16 spin-polarized electrons in a two-dimensional parabolic dot

N = 16 spin-polarized electrons have H = Σ½(pᵢ² + rᵢ²) + ΣV(rᵢⱼ) on ℝ², in oscillator units, with V = 10/r for each of 120 pair distances r. The ratio of the oscillator length to the effective Bohr radius is thus 10. E is the ground-state energy.

Bounds are rounded outwards (lower ones down, upper ones up), and the constants in the tangent bound in the safe direction. Gaps come from the printed numbers.

Filling shells gives 1 × 1 + 2 × 2 + 3 × 3 + 4 × 4 + 5 × 5 + 1 × 6 = 61 for V = 0, of which 60 is internal. Keeping fractions x of the internal kinetic energy and y of the trap leaves 60√(xy).

Tangent: convexity in r² gives 1/r ≥ 3/(2 × 5.55) − r²/(2 × 5.55³). Over 120 pairs that uses 16 × 10/5.55³ ≤ 0.93593 of the trap, so E ≥ 1 + 60√0.06407 + 1800/5.55, at least 340.51.

Pairs: give them 0.6 of the kinetic energy and 0.97 of the trap, as 1.2p²/16 + 0.97r²/32 + 10/r each. Its levels are certified to be at least 2.8200 in odd states. So E ≥ 1 + 60√(0.4 × 0.03) + 120 × 2.8200 ≥ 345.97. Giving them everything, as Hall and Post do, yields 346.03, which is better.

Onsager: centre a countercharge 16 on the centre of mass, ρ = 0, with surface density ∝ √(7.4² − ρ²). In the plane its potential is at least 12π(1 − ρ²/109.52)/7.4, and its self-energy is 76.8π/7.4. Spreading each electron on a sphere of radius 7.4/√48 costs at most √48/7.4. As field energy is positive, ΣV + 0.93033 × ½Σρᵢ² ≥ 10 × (48.907 − 14.980) up to rounding, so E ≥ 1 + 60√0.06967 + 339.270, at least 356.10.

From above, average the C(6, 1) determinants of least quanta at internal frequency Ω. By relative quanta q, with 1/r in units of √(πΩ/2):
q | pairs | ⟨1/r⟩ | product
1 | 5737/128 | 1/2 | 22.4102
3 | 1311/32 | 3/8 | 15.3633
5 | 1563/64 | 5/16 | 7.6318
7 | 287/32 | 35/128 | 2.4524
9 | 105/128 | 63/256 | 0.2019
The sum is 48.0596, so the energy is 1 + 30(Ω + 1/Ω) + 602.3378√Ω, and Ω = 0.21 gives E ≤ 426.19.

Relative to the shift 426.19 − 61, the gaps are 23% for the tangent, 22% for pairs and 19% for Onsager, so 356.10 ≤ E ≤ 426.19.

For other N:
N | free | tangent point | tangent bound | radius | Onsager | Ω | upper
8 | 22 | 4.45 | 101.75 | 5.95 | 94.00 | 0.25 | 123.25
15 | 55 | 5.45 | 304.61 | 7.25 | 315.49 | 0.21 | 379.78
17 | 67 | 5.65 | 377.88 | 7.5 | 398.71 | 0.21 | 474.54
32 | 172 | 6.95 | 1108.48 | 9.25 | 1264.27 | 0.18 | 1428.56